Order of two Bloch levels at X in a face-centred cubic lattice with space group F432

A particle in the infinite continuum has H = −∇² + V, with

V = 4 C₁ − 0.4 C₂ + 0.6 C₃
C₁ = cos x cos y cos z
C₂ = cos(2x + 2y) + cos(2x − 2y) + cyclic
C₃ = sin 5x sin 3y sin z − sin 5x sin y sin 3z + cyclic

Lengths are in units of a/2π and energies of (2πħ/a)²/2m, for a cube of side a. Reciprocal vectors G = (h, j, l) have integer entries that are all even or all odd, and |G|² = h² + j² + l².

At Bloch vector k = (1, 0, 0), sector A is odd under (x, y, z) → (−x, −z, −y) and (−x, −y, z). Sector B is even under (−x, −z, −y) and (−x, −y, z). Bound their lowest levels, E_A and E_B, and Δ = E_B − E_A. “+ cyclic” adds the two images, under x → y → z → x, of all the terms before it in its sum.

Bounds are rounded outwards (lower ones down, upper ones up), and each term in a sum's upper bound is rounded up. Percentages and bounds on Δ come from the printed numbers.

Term by term V ≥ −(4×1 + 0.4×6 + 0.6×6) = −10, and subdividing the cell proves V ≥ v = −6.41.

Sector A has symmetrized waves of kinetic energy 1, 5, 6, …, of which eleven are needed.

function | kinetic energy t | mean square
f₁ = sin x | 1 | 1/2
f₂ = sin x cos 2y + sin x cos 2z | 5 | 1/2
f₃ = sin 2x cos y cos z | 6 | 1/8
f₄ = sin x cos 2y cos 2z | 9 | 1/8
f₅ = sin 3x cos 2y + sin 3x cos 2z | 13 | 1/2
f₆ = cos 4x sin 3y sin z − cos 4x sin y sin 3z | 26 | 1/4
f₇ = cos 2x sin 5y sin z − cos 2x sin y sin 5z | 30 | 1/4
f₈ = sin 5y sin 3z − sin 3y sin 5z | 34 | 1/2
f₉ = cos 2x sin 5y sin 3z − cos 2x sin 3y sin 5z | 38 | 1/4
f₁₀ = cos 4x sin 5y sin z − cos 4x sin y sin 5z | 42 | 1/4
f₁₁ = cos 6x sin 3y sin z − cos 6x sin y sin 3z | 46 | 1/4

C₁f₁ = (1/2) f₃
C₂f₁ = −f₂ + 2 f₄ + f₅
C₃f₁ = (1/2) f₆ − (1/2) f₇ + (1/2) f₈ − (1/2) f₉ + (1/2) f₁₀ − (1/2) f₁₁
Vf₁ = 0.4 f₂ + 2 f₃ − 0.8 f₄ − 0.4 f₅ + 0.3 f₆ − 0.3 f₇ + 0.3 f₈ − 0.3 f₉ + 0.3 f₁₀ − 0.3 f₁₁

So f₁ has energy θ = 1, and squared couplings (after normalization) w₂ = 0.4² = 0.16, w₃ = 2²/4 = 1, w₄ = 0.8²/4 = 0.16, w₅ = 0.4² = 0.16, w₆ = 0.3²/2 = 0.045, w₇ = 0.3²/2 = 0.045, w₈ = 0.3² = 0.09, w₉ = 0.3²/2 = 0.045, w₁₀ = 0.3²/2 = 0.045 and w₁₁ = 0.3²/2 = 0.045. W = V − v is nonnegative with mean 6.41 in f₁, so Cauchy–Schwarz gives W ≥ |Wf₁⟩⟨Wf₁|/⟨f₁, Wf₁⟩ (Aronszajn). This rank-one term lifts the lowest level of −∇² + v from −5.41 to at least E, for any E between that and the next level, −1.41, at which Σ w/(t + v − E) ≤ 6.41²/(E + 5.41) − 6.41. At E = −1.47 the left side is 0.16/0.06 + 1/1.06 + 0.16/4.06 + 0.16/8.06 + 0.045/21.06 + 0.045/25.06 + 0.09/29.06 + 0.045/33.06 + 0.045/37.06 + 0.045/41.06 ≤ 2.667 + 0.944 + 0.040 + 0.020 + 0.003 + 0.002 + 0.004 + 0.002 + 0.002 + 0.002 = 3.686 and the right is at least 4.018, so E_A ≥ −1.47. V averages −0.2 in f₃, so f₁ + u f₃ has energy (1 + u + 1.45 u²)/(1 + 0.25 u²), and u = −0.4 gives E_A ≤ 0.80.

Sector B starts at t = 1, 2, 5, …, of which eleven are needed.

function | t | mean square
g₁ = cos x | 1 | 1/2
g₂ = cos y cos z | 2 | 1/4
g₃ = cos x cos 2y + cos x cos 2z | 5 | 1/2
g₄ = cos 2x cos y cos z | 6 | 1/8
g₅ = cos x cos 2y cos 2z | 9 | 1/8
g₆ = cos 3x cos 2y + cos 3x cos 2z | 13 | 1/2
g₇ = sin 4x sin 3y sin z − sin 4x sin y sin 3z | 26 | 1/4
g₈ = sin 2x sin 5y sin z − sin 2x sin y sin 5z | 30 | 1/4
g₉ = sin 2x sin 5y sin 3z − sin 2x sin 3y sin 5z | 38 | 1/4
g₁₀ = sin 4x sin 5y sin z − sin 4x sin y sin 5z | 42 | 1/4
g₁₁ = sin 6x sin 3y sin z − sin 6x sin y sin 3z | 46 | 1/4

C₁g₁ = (1/2) g₂ + (1/2) g₄
C₂g₁ = g₃ + 2 g₅ + g₆
C₃g₁ = (1/2) g₇ − (1/2) g₈ + (1/2) g₉ − (1/2) g₁₀ + (1/2) g₁₁
Vg₁ = 2 g₂ − 0.4 g₃ + 2 g₄ − 0.8 g₅ − 0.4 g₆ + 0.3 g₇ − 0.3 g₈ + 0.3 g₉ − 0.3 g₁₀ + 0.3 g₁₁

Here θ = 1, and w₂ = 2²/2 = 2, w₃ = 0.4² = 0.16, w₄ = 2²/4 = 1, w₅ = 0.8²/4 = 0.16, w₆ = 0.4² = 0.16, w₇ = 0.3²/2 = 0.045, w₈ = 0.3²/2 = 0.045, w₉ = 0.3²/2 = 0.045, w₁₀ = 0.3²/2 = 0.045 and w₁₁ = 0.3²/2 = 0.045. Now W has mean 6.41, and E = −4.47 lies between −5.41 and −4.41. The sum is 2/0.06 + 0.16/3.06 + 1/4.06 + 0.16/7.06 + 0.16/11.06 + 0.045/24.06 + 0.045/28.06 + 0.045/36.06 + 0.045/40.06 + 0.045/44.06 ≤ 33.334 + 0.053 + 0.247 + 0.023 + 0.015 + 0.002 + 0.002 + 0.002 + 0.002 + 0.002 = 33.682, against 6.41²/0.94 − 6.41 ≥ 37.3, so E_B ≥ −4.47. V averages −0.2 in g₂, so g₁ + u g₂ has energy (1 + 2 u + 0.9 u²)/(1 + 0.5 u²), and u = −1.1 gives E_B ≤ −0.06.

So far −5.27 ≤ Δ ≤ 1.41, which leaves the order open. Now let P project on a sector's n functions of least kinetic energy, listed above or not. Ritz's upper bound ignores the rest. Schur's lower bound keeps the couplings to them, but lowers V to −6.41 among them. Aronszajn's lowers W = V + 6.41 ≥ 0 to WP(PWP)⁻¹PW, and also bounds the second level, which Temple's inequality needs.

sector | n | Ritz (upper) | Schur | Aronszajn | Temple | (upper − best lower)/splitting | time
A | 1 | 1.00 | −1.52 | −1.47 | no bound | 159% | 5 ms
A | 3 | 0.79 | 0.56 | 0.58 | 0.16 | 14% | 5 ms
A | 7 | 0.723 | 0.706 | 0.707 | 0.609 | 1.0% | 5 ms
A | 17 | 0.720 | 0.708 | 0.708 | 0.626 | 0.77% | 10 ms
A | 39 | 0.7120 | 0.7108 | 0.7108 | 0.6973 | 0.077% | 20 ms
A | 88 | 0.7109823 | 0.7109798 | 0.7109798 | 0.7109171 | 0.00016% | 52 ms
B | 1 | 1.00 | −4.78 | −4.47 | no bound | 352% | 4 ms
B | 3 | −0.36 | −1.89 | −1.57 | −3.03 | 78% | 6 ms
B | 7 | −0.777 | −0.877 | −0.867 | −1.054 | 5.8% | 5 ms
B | 16 | −0.8384 | −0.8434 | −0.8432 | −0.8747 | 0.31% | 10 ms
B | 39 | −0.84170 | −0.84252 | −0.84252 | −0.85175 | 0.053% | 17 ms
B | 86 | −0.8424007 | −0.8424035 | −0.8424035 | −0.8424622 | 0.00018% | 33 ms

Hence −1.5533858 ≤ Δ ≤ −1.5533805, and B is lower. Among all the levels at this k (uncertified), E_A is band 2 and E_B is band 1.

First-order perturbation theory gives Δ = 0, missing the splitting. Second order gives 1 − 0.16/4 − 1/5 − 0.16/8 − 0.16/12 − 0.045/25 − 0.045/29 − 0.09/33 − 0.045/37 − 0.045/41 − 0.045/45 ≈ 0.7173 for A, which is provably too high, by about 0.41% of |Δ|. For B it gives 1 − 2/1 − 0.16/4 − 1/5 − 0.16/8 − 0.16/12 − 0.045/25 − 0.045/29 − 0.045/37 − 0.045/41 − 0.045/45 ≈ −1.2800, which is provably too low, by about 28% of |Δ|.

Against E_A ≈ 0.71098, at n = 7 the Ritz value, 0.72283, is 0.01185 too high and the Schur bound, 0.70699, is 0.00399 too low. The omitted part of the state has mean kinetic energy 25 and mean potential −0.9 (uncertified), where the bound assumes −6.41. Giving every omitted function the least of their kinetic energies, 14, makes the Schur bound 0.67469, which multiplies its error by 9.1. Using the floor −10 instead makes the Schur bound 0.70116, which multiplies its error by 2.5.